A particle in a decomino

· A B C D E
F G H · · ·
I J · · · ·

A to J are unit squares. Bound the lowest eigenvalue λ of the continuum −∇² in the lettered region, with ψ = 0 on its walls. Where is the coarse lower bound's slack?

Bounds are rounded outwards (lower ones down, upper ones up). Gaps come from the printed bounds.

Enlarging the region lowers λ, so the enclosing 6×3 box gives λ ≥ π²(1/36 + 1/9) ≥ 1.370. Rounding it into a disc of the same area 10 also lowers it (Faber–Krahn), so λ ≥ 2.4048²π/10 ≥ 1.816. Along a wall-to-wall chord of length ℓ, the kinetic energy is at least π²/ℓ² per unit probability. Summed over the axis-parallel chords through a point, 1/ℓ² is 1/25 + 1/9 = 34/225 in A; 1/9 + 1/9 = 2/9 in G; 1/25 + 1/4 = 29/100 in B; 1/9 + 1/4 = 13/36 in F, H and J; 1/4 + 1/4 = 1/2 in I; 1/25 + 1 = 26/25 in C, D and E. So λ ≥ 34π²/225 ≥ 1.491.

The inscribed 2×2 rectangle ABGH gives λ ≤ π²/2 ≤ 4.935. A better trial state mixes the normalized ground states of four rectangles, each extended by zero: u₁ on ABGH (2×2, level 4.935), u₂ on FGIJ (2×2, level 4.935), u₃ on AGJ (1×3, level 10.97) and u₄ on FGH (3×1, level 10.97). Where they overlap, (∫uᵢuⱼ, ∫∇uᵢ·∇uⱼ) is (0.101, −0.500) for u₁u₂; (0.486, 1.74) for u₁u₃, u₁u₄, u₂u₃ and u₂u₄; (0.512, 1.13) for u₃u₄. These are rounded to the safe side, and ψ = 10u₁ + 10u₂ + u₃ + u₄ has ∫ψ² ≥ 262.104 and ∫|∇ψ|² ≤ 1050.4, so λ ≤ 4.008.

Hersch's method gives each shared edge its own number p, and adds p∫ψ² over that edge to the energy on one side and −p∫ψ² on the other, which changes nothing in total. Each square then separates into intervals with these Robin coefficients at their ends (∞ at walls), and λ is at least the lowest square's level. The table gives each interval's two coefficients and its ground state, with rounded constants and coordinates measured within the square, and adds up the exact levels, each rounded down.

square | x ends: ground state | y ends: ground state | level ≥
A | (∞, 0.2): sin(1.69x) | (−0.9, ∞): sin(0.542(1−y)) | 2.85 + 0.29 = 3.14
B | (−0.2, 2.5): sin(0.994(1−x) + 0.38) | (−0.1, ∞): sin(1.50(1−y)) | 0.98 + 2.26 = 3.24
C | (−2.5, 2.5): exp(−2.5x) | (∞, ∞): sin(πy) | −6.25 + 9.86 = 3.61
D | (−2.5, 2.6): sinh(2.50(1−x) + 2.0) | (∞, ∞): sin(πy) | −6.25 + 9.86 = 3.61
E | (−2.6, ∞): sinh(2.57(1−x)) | (∞, ∞): sin(πy) | −6.61 + 9.86 = 3.25
F | (∞, −1): x | (0.4, ∞): sin(1.79(1−y)) | 3.20
G | (1, 0.8): cos(1.25x − 0.68) | (1, 0.9): cos(1.28y − 0.66) | 1.55 + 1.63 = 3.18
H | (−0.8, ∞): sin(0.759(1−x)) | (∞, 0.1): sin(1.63y) | 0.57 + 2.66 = 3.23
I | (∞, −0.4): sin(1.26x) | (∞, −0.4): sin(1.26y) | 1.59 + 1.59 = 3.18
J | (0.4, ∞): sin(1.79(1−x)) | (∞, −1): y | 3.20

Hence λ ≥ 3.14, set by A. Subdividing tightens this. Each row below uses the optimal p on its grid for the lower bound, and Rayleigh–Ritz with piecewise biquadratic functions for the upper one. Graded parts grow as 1:3:5:… from both ends.

parts per side | numbers p | functions | lower | upper | gap/upper | time
1 | 11 | 23 | 3.20 | 3.73 | 14% | 5 ms
2 equal | 62 | 125 | 3.41 | 3.69 | 7.6% | 10 ms
4 equal | 284 | 569 | 3.54 | 3.67 | 3.5% | 30 ms
8 equal | 1208 | 2417 | 3.601 | 3.654 | 1.5% | 80 ms
8 graded | 1208 | 2417 | 3.619 | 3.650 | 0.85% | 90 ms
16 graded | 4976 | 9953 | 3.6400 | 3.6485 | 0.23% | 0.5 s

The certificate's 3.14 closes 72% of the gap between Faber–Krahn's 1.816 and the upper bound 3.6485.

With undivided squares, the best p makes all 10 levels equal, and their Lagrange multipliers act as probabilities. On the best trial state the 10 inequalities have a total slack of 3.6485 − 3.20 ≈ 0.45. The shares, uncertified, are:

square | multiplier | trial probability | slack
G | 40.4% | 39.7% | 68.8%
H | 11.7% | 12.0% | 7.3%
A | 10.6% | 11.4% | 5.7%
B | 11.0% | 10.1% | 6.4%
J | 9.5% | 9.9% | 5.5%
F | 9.4% | 9.9% | 5.4%
I | 6.9% | 6.8% | 0.1%
C | 0.5% | 0.2% | 0.8%
the other two together | <0.1% | <0.1% | <0.1%